⁵⁶Ni in the f7/2–p3/2 shell model with a Gaussian force, spin 0

⁵⁶Ni is modelled as eight protons and eight neutrons outside an inert ⁴⁰Ca core, in the finite basis of the orbits 0f7/2 and 1p3/2 at ε = 0 and 2.1 MeV. They interact only through the force v exp(−r₁₂²/(0.8 b)²), for oscillator orbitals of length b, with v = −48, −32, 16 and 80 MeV in triplet-even, singlet-even, triplet-odd and singlet-odd states. Bound E, the lowest of the 421 levels with spin I = 0.

Bounds are rounded outwards (lower ones down, upper ones up). Gaps come from the printed numbers, and each set of other percentages is rounded to sum to 100%, counting any unlisted rest.

Diagonal elements of the interaction V, in MeV:
f7/2–f7/2, J = 0…7: −1.26, 0.46, −0.26, −0.19, −0.09, −0.57, −0.02, −1.86
f7/2–p3/2, J = 2…5: 0.34, −0.62, 0.02, −1.77 (T = 0) and −0.62, 0.10, −0.17, 0.27 (T = 1)
p3/2–p3/2, J = 0…3: −1.16, −0.35, −0.17, −1.66
Between J = 0 pairs in f7/2, p3/2, V ≈ [−1.26, −0.52; −0.52, −1.16].

Average over all determinants of protons (f7/2)⁸, neutrons (f7/2)⁸. Pair counts times means of the unrounded V, isospin 0 then 1, are 36·(−0.9467) + 84·(−0.1308) for f7/2–f7/2. With Σε = 0, this centroid, taken without regard to spin, is −45.07.

H is the sum over 120 pairs of V + (ε₁ + ε₂)/15, whose lowest eigenvalues, with their (J, T), are at least −1.937 (5, 0), −1.858 (7, 0), −1.639 (3, 0) and −1.618 (0, 1). So E ≥ 120·(−1.937) ≥ −232.44. By Yang's bound one pair state holds at most 16·10/(2·24) = 10/3 pairs, so filling the multiplets gives E ≥ (110/3)·(−1.937) + 50·(−1.858) + (70/3)·(−1.639) + 10·(−1.618) ≥ −218.35.

Minimizing ⟨H⟩ over two-body density matrices that obey necessary conditions gives a lower bound. Coupled to good angular momentum, the matrix has 30 entries, with ⟨I²⟩ = 0. D, Q and G require ⟨O†O⟩ ≥ 0 for O = aa, a†a† and a†a, and T1 and T2 require ⟨O†O + OO†⟩ ≥ 0 for a†a†a† and a†a†a, in blocks labelled by the rank and isospin of O. Where a row's optimum clearly violates a block not yet imposed, one is named.
conditions | blocks, largest size | E ≥ | gap | violated eigenvalue | time
D | 12, 3 | −221.035 | 8565% | G(1, 0): −6.2 | 20 ms
DQ | 24, 3 | −73.873 | 1387% | G(0, 1): −1.1 | 30 ms
DG | 28, 4 | −46.724 | 62% | Q(3, 0): −0.15 | 60 ms
DQG | 40, 4 | −46.086 | 31% | T2(3/2, 1/2): −0.047 | 70 ms
+T1 | 58, 12 | −46.080 | 31% | T2(3/2, 1/2): −0.038 | 0.1 s
+T2 | 79, 34 | −45.465 | 1.1% | – | 0.5 s
From above, diagonalization (19,955 states, 2 s) gives −45.443. So −45.465 ≤ E ≤ −45.443 MeV, with the lower bound from the +T2 row, whose own certificate isn't printed. Gaps to that upper bound are shares of 2.05 MeV, the depth of V's lowest eigenvalue.

In the trial state, the DQG certificate's squares make up its gap of 0.643 MeV (G 72%, Q 28%). Of its 16 G blocks, these matter most. Listed, from unrounded values, are the lowest eigenvalue at the DQ optimum, the MeV lost if the block is dropped, its squares' value in the trial state, and the main transitions in its leading square.
block | eigenvalue | loss | value | transitions
(0, 1) | −1.07 | 6.4 | 0.002 | 74% f7/2→f7/2, 26% p3/2→p3/2
(1, 1) | −0.90 | 1.2 | 0.06 | 56% f7/2→f7/2, 44% p3/2→p3/2
(3, 1) | −0.53 | 0.56 | 0.13 | 54% f7/2→f7/2, 27% p3/2→p3/2, 19% p3/2→f7/2
(2, 0) | 0.18 | 0.51 | 0.14 | 81% p3/2→f7/2, 10% f7/2→p3/2, 8% f7/2→f7/2
(3, 0) | −0.67 | 0.17 | 0.03 | 48% f7/2→f7/2, 36% p3/2→f7/2, 15% p3/2→p3/2
(2, 1) | −0.63 | 0.11 | 0.02 | 66% p3/2→f7/2, 25% f7/2→f7/2, 9% p3/2→p3/2
(5, 0) | −0.47 | 0.074 | 0.03 | 79% f7/2→f7/2, 20% p3/2→f7/2
(4, 0) | −0.46 | 0.058 | 0.05 | 96% p3/2→f7/2

The orbits' occupations (uncertified), and the number of pairs in the fullest J = 0 isotriplet:
optimum | f7/2 | p3/2 | pairs
DQ | 12.00 | 4.00 | 10.44
DQG | 15.11 | 0.89 | 3.34
+T1 | 15.09 | 0.91 | 3.32
+T2 | 15.81 | 0.19 | 3.02
diagonalization | 15.84 | 0.16 | 3.02

The lowest level of each of these spins, with the same H, has these two lower bounds and upper bound:
I | DQG | +T2 | E ≤
0 | −46.09 | −45.47 | −45.44
2 | −46.00 | −45.40 | −42.95
4 | −45.77 | −44.87 | −41.72
6 | −45.38 | −44.00 | −39.78
8 | −44.80 | −42.79 | −39.62
10 | −44.01 | −41.23 | −38.69
Above the I = 0 level, I = 2 lies at 0.04 to 2.52, I = 4 lies at 0.57 to 3.75 and I = 6 lies at 1.44 to 5.69 MeV, and I = 8 and 10 lie above it too.